At which order in the interaction does each density-matrix bound fail? Trans-azomethane (CH₃NNCH₃), (10e, 9o)

The model geometry is C2h, with these bond lengths in Å: C1–N1, C2–N2 1.43; N1–N2 1.24; C1–H1, C1–H3, C2–H5, C2–H6 1.09; C1–H2, C2–H4 1.09. Angles: N2–N1–C1 115°, H2–C1–N1 113°, H1–C1–N1 108°. Dihedrals: H1–C1–N1–N2 122°, C2–N2–N1–C1 180°, N2–N1–C1–H2 0°. H is the Coulomb Hamiltonian of 10 electrons in the 9 active orbitals of a ¹Ag CASSCF/def2-SVP solution, with 11 inner orbitals (5 ag, 1 bg, 1 au, 4 bu) kept full. The orbitals listed are the canonical Hartree–Fock orbitals of this H. This finite model is defined by its integrals in double precision, and its lower bounds say nothing about the continuum.

Orbitals (C2h labels; main atomic weights):
1 (bu): σ(C–N); N 2s 39%, C 2p 29%, N 2p 26%
2 (ag): σ(N1–N2); N 2p 84%, N 2s 10%
3 (ag): σ(C–N); N 2p 53%, C 2p 36%
4 (bu): π(N1–N2); N 2p 78%, N 2s 17%
5 (au): π(N1–N2); N 2p 97%
6 (bg): π*(N1–N2); N 2p 96%
7 (bu): σ*(C–N); C 2p 42%, N 2s 20%, N 2p 17%
8 (ag): σ*(C–N); N 2p 36%, C 2p 33%
9 (bu): σ*(N1–N2); N 2p 73%, N 2s 22%

The determinant Φ with occupations |222220000⟩ lies at −187.9222 hartree. E is H's lowest singlet eigenvalue, in millihartree (mEh) from there, and −E will be called the correlation energy. Now let F be Φ's Fock operator and H(λ) = F + λ(H − F), with integrals again in double precision. E(λ) is its lowest singlet eigenvalue minus ⟨Φ|H(λ)|Φ⟩. How do the lower bounds on E(λ)/λ² depend on λ?

Energy bounds are rounded outwards (lower ones down, upper ones up). The gaps and percentages that follow come from the printed numbers.

⟨H⟩ is linear in the one- and two-electron density matrices (the moments), so its minimum under conditions that every state obeys is a lower bound, here certified in interval arithmetic. The minimizing moments are called the optimum. With annihilators a, occupations n = a†a and their total N, ⟨B†B⟩ ≥ 0 for any linear combination B of monomials aa (D), a†a† (Q) or a†a (G). For aaa (T1) or a†aa (T2), the three-electron terms cancel in ⟨B†B + BB†⟩ ≥ 0. The moments are spin-invariant, and obey the sum rules ⟨X(N − 10)⟩ = ⟨XS_z⟩ = 0 for X = 1 or a†a.

The orbital energies are −906, −904, −629, −608, −494, 256, 743, 814, 954 mEh. As λ → 0, E/λ² tends to the MP2 energy. In it, moving electrons i,j → a,b gives −c(x² + y² − xy)/Δ, with the repulsion integrals x = (i,a|j,b) and y = (i,b|j,a), the rise Δ in orbital energies, and c = 1, 2 or 4 orderings of the indices. The largest terms are:
2,5 → 6,9: (2,6|5,9) = 22 and (2,9|5,6) = 133, so −4×(22² + 133² − 22×133)/2608 = −23.4
5,5 → 6,6: (5,6|5,6) = 183, so −183²/1500 = −22.3
1,3 → 7,8: (1,7|3,8) = 85 and (1,8|3,7) = 67, so −4×(85² + 67² − 85×67)/3092 = −7.8
2,2 → 9,9: (2,9|2,9) = 160, so −160²/3716 = −6.9
3,5 → 6,9: (3,6|5,9) = 4 and (3,9|5,6) = 63, so −4×(4² + 63² − 4×63)/2333 = −6.4
1,5 → 6,8: (1,6|5,8) = −18 and (1,8|5,6) = −63, so −4×(18² + 63² − 18×63)/2470 = −5.1
3,3 → 8,8: (3,8|3,8) = 98, so −98²/2886 = −3.3
From unrounded integrals, all terms add up to −112.93 (uncertified).

Bounds on E/λ², from above by the numerically exact full-CI state Ψ, with each gap as a share of that correlation energy. Pauli caps each spin orbital at one electron, and – was not solved.
λ | weight of Φ | upper | D+Pauli | DQ | DG | DQG | DQG+T1 | DQG+T1+T2
1/32 | 0.99995 | −113.364 | −96207 (84766%) | −553 (388%) | −127.44 (12%) | −119.97 (5.8%) | −115.340 (1.7%) | –
1/16 | 0.99981 | −113.803 | −48973 (42933%) | −555 (388%) | −128.03 (13%) | −120.50 (5.9%) | −115.788 (1.7%) | –
1/8 | 0.9992 | −114.7118 | −25394 (22037%) | −560 (388%) | −129.29 (13%) | −121.61 (6.0%) | −116.73 (1.8%) | −114.7142 (0.0021%)
1/4 | 0.9968 | −116.6544 | −13664 (11613%) | −571 (389%) | −132.03 (13%) | −124.04 (6.3%) | −118.79 (1.8%) | −116.6676 (0.011%)
1/2 | 0.9861 | −121.1604 | −7871 (6396%) | −600 (395%) | −138.66 (14%) | −129.95 (7.3%) | −123.79 (2.2%) | −121.2376 (0.064%)
1 | 0.928 | −134.105 | −5228 (3798%) | −980 (631%) | −158.3 (18%) | −147.80 (10%) | −139.20 (3.8%) | −134.598 (0.37%)
2 | 0.296 | −213.37 | −3463 (1523%) | −1875 (779%) | −259.1 (21%) | −237.4 (11%) | −225.54 (5.7%) | −215.78 (1.1%)
−1/2 | 0.9895 | −107.0357 | −12807 (11865%) | −567 (430%) | −119.73 (12%) | −113.42 (6.0%) | −109.50 (2.3%) | −107.0727 (0.035%)
−1 | 0.962 | −102.391 | −7537 (7261%) | −690 (574%) | −115.53 (13%) | −110.17 (7.6%) | −106.31 (3.8%) | −102.641 (0.24%)
seconds at λ = 1 | – | – | 0.09 | 0.1 | 0.2 | 0.2 | 0.5 | 4.1

If a gap in E goes as λᵖ, then doubling λ multiplies the gap in E/λ² by 2ᵖ⁻².
conditions | λ | p
D+Pauli | 1/32 to 1/16 | 2 + log₂(48859.197/96093.636) = 1.0
DQ | 1/32 to 1/16 | 2 + log₂(441.197/439.636) = 2.0
DG | 1/32 to 1/16 | 2 + log₂(14.227/14.076) = 2.0
DQG | 1/32 to 1/16 | 2 + log₂(6.697/6.606) = 2.0
DQG+T1 | 1/32 to 1/16 | 2 + log₂(1.985/1.976) = 2.0
DQG+T1+T2 | 1/8 to 1/4 | 2 + log₂(0.0132/0.0024) = 4.5
To judge by these couplings: D+Pauli fails already at first order; DQ, DG, DQG and DQG+T1 get the second-order (MP2) term wrong; DQG+T1+T2 has an error that falls much faster than λ².

An eigenvalue is the least value of a condition's mean square over B with coefficients of norm 1. These are uncertified, like the moments below (– if above −10⁻⁵).
λ | 1/8 | 1/4 | 1/2 | 1 | 2 | −1/2 | −1
G at the DQ optimum | −0.022 | −0.083 | −0.30 | −2.5 | −3.0 | −0.30 | −1.1
T1 at the DQG optimum | −0.00006 | −0.00026 | −0.0011 | −0.0055 | −0.047 | −0.00060 | −0.0023
T2 at the DQG optimum | −0.00010 | −0.00041 | −0.0017 | −0.0082 | −0.069 | −0.00097 | −0.0032

At λ = 1/4, the DQ optimum violates G, for example on orbitals 2 [σ(N1–N2)], 5 [π(N1–N2)], 6 [π*(N1–N2)] and 9 [σ*(N1–N2)]. Take B₁ = a†₆↑a₅↑, B₂ = a†₅↓a₆↓ and B₃ = a†₂↑a₉↑.
rounded mean of | Ψ | DQ
B₁†B₁ = n₅↑(1−n₆↑) = n₅↑ − n₅↑n₆↑ | 0.9983 | 0.9964
B₂†B₂ = (1−n₅↓)n₆↓ = n₆↓ − n₅↓n₆↓ | 0.0016 | 0.0033
B₃†B₃ = (1−n₂↑)n₉↑ = n₉↑ − n₂↑n₉↑ | 0.0005 | 0.0032
B₁†B₂ = a†₅↑a₆↑a†₅↓a₆↓ = a†₅↑a†₅↓a₆↓a₆↑ | −0.0327 | −0.0689
B₁†B₃ = a†₅↑a₆↑a†₂↑a₉↑ = −a†₂↑a†₅↑a₉↑a₆↑ | −0.0104 | −0.0626
B₂†B₃ = a†₆↓a₅↓a†₂↑a₉↑ = −a†₂↑a†₆↓a₉↑a₅↓ | 0.0006 | 0.0000
For B = B₁ + 6B₂ + 5B₃, the last column gives ⟨B†B⟩ = 0.9964 + 36×0.0033 + 25×0.0032 − 12×0.0689 − 10×0.0626 + 60×0.0000 = −0.2576, against 0.6080 in Ψ.

At λ = 1/4, the DQG optimum violates T1, for example on orbitals 2 [σ(N1–N2)], 3 [σ(C–N)], 7 [σ*(C–N)] and 9 [σ*(N1–N2)]. Take B₁ = a₉↑a₂↓a₂↑ and B₂ = a₇↓a₃↑a₂↑ (braces are anticommutators).
rounded mean of | Ψ | DQG
{B₁†, B₁} = n₂↑n₂↓n₉↑ + (1−n₂↑)(1−n₂↓)(1−n₉↑) = 1 − n₂↑ − n₂↓ − n₉↑ + n₂↑n₂↓ + n₂↑n₉↑ + n₂↓n₉↑ | 0.00018 | 0.00019
{B₂†, B₂} = n₂↑n₃↑n₇↓ + (1−n₂↑)(1−n₃↑)(1−n₇↓) | 0.00021 | 0.00001
{B₁†, B₂} = [n₂↑ + (1−n₂↑)]a†₂↓a†₉↑a₇↓a₃↑ = a†₂↓a†₉↑a₇↓a₃↑ | −0.00008 | −0.00013
In the last column the cross term's size exceeds the Cauchy–Schwarz limit √(0.00019×0.00001) = 0.00004. For B = B₁ + 2B₂, ⟨B†B + BB†⟩ = 0.00019 + 4×0.00001 − 4×0.00013 = −0.00029, against 0.00070 in Ψ.

At λ = 1/4, the DQG optimum violates T2, for example on orbitals 1, 3 [σ(C–N)], 5 [π(N1–N2)], 6 [π*(N1–N2)] and 7, 8 [σ*(C–N)]. Take B₁ = a†₃↓a₈↑a₅↑, B₂ = a†₅↓a₇↑a₁↑ and B₃ = a†₃↓a₆↑a₁↑, with {B₁†, B₂} = 0.
rounded mean of | Ψ | DQG
{B₁†, B₁} = (1−n₃↓)n₅↑n₈↑ + n₃↓(1−n₅↑)(1−n₈↑) = n₃↓ − n₃↓n₅↑ − n₃↓n₈↑ + n₅↑n₈↑ | 0.00165 | 0.00163
{B₂†, B₂} = n₁↑(1−n₅↓)n₇↑ + (1−n₁↑)n₅↓(1−n₇↑) | 0.00022 | 0.00015
{B₃†, B₃} = n₁↑(1−n₃↓)n₆↑ + (1−n₁↑)n₃↓(1−n₆↑) | 0.00025 | 0.00010
{B₁†, B₃} = [(1−n₃↓) + n₃↓]a†₅↑a†₈↑a₆↑a₁↑ = a†₅↑a†₈↑a₆↑a₁↑ | 0.00039 | 0.00045
{B₂†, B₃} = −[n₁↑ + (1−n₁↑)]a†₃↓a†₇↑a₆↑a₅↓ = −a†₃↓a†₇↑a₆↑a₅↓ | −0.00001 | −0.00011
For B = B₁ − B₂ − 3B₃, the last column gives ⟨B†B + BB†⟩ = 0.00163 + 0.00015 + 9×0.00010 − 6×0.00045 − 6×0.00011 = −0.00068, against 0.00172 in Ψ.

At λ = 2, the DQ optimum violates G, for example on orbitals 5 [π(N1–N2)] and 6 [π*(N1–N2)]. For B = a†₆↑a₅↑, B†B = n₅↑(1−n₆↑) = n₅↑ − n₅↑n₆↑ has the mean 0.458 in Ψ, but −1.000 in that optimum.

At λ = −1, the DG optimum violates Q, for example on orbitals 5 [π(N1–N2)] and 6 [π*(N1–N2)]. Take B₁ = a†₆↑a†₆↓ and B₂ = a†₅↑a†₅↓.
rounded mean of | Ψ | DG
B₁†B₁ = (1−n₆↑)(1−n₆↓) = 1 − n₆↑ − n₆↓ + n₆↑n₆↓ | 0.9728 | 0.9722
B₂†B₂ = (1−n₅↑)(1−n₅↓) = 1 − n₅↑ − n₅↓ + n₅↑n₅↓ | 0.0098 | 0.0091
B₁†B₂ = a₆↓a₆↑a†₅↑a†₅↓ = a†₅↑a†₅↓a₆↓a₆↑ | 0.0969 | 0.1028
In the last column the cross term's size exceeds the Cauchy–Schwarz limit √(0.9722×0.0091) = 0.0941. For B = B₁ − 8B₂, ⟨B†B⟩ = 0.9722 + 64×0.0091 − 16×0.1028 = −0.0902, against 0.0496 in Ψ.

The DQ gap is 35 times the DG gap with repulsion (λ = 1), and 45 times it with attraction (λ = −1).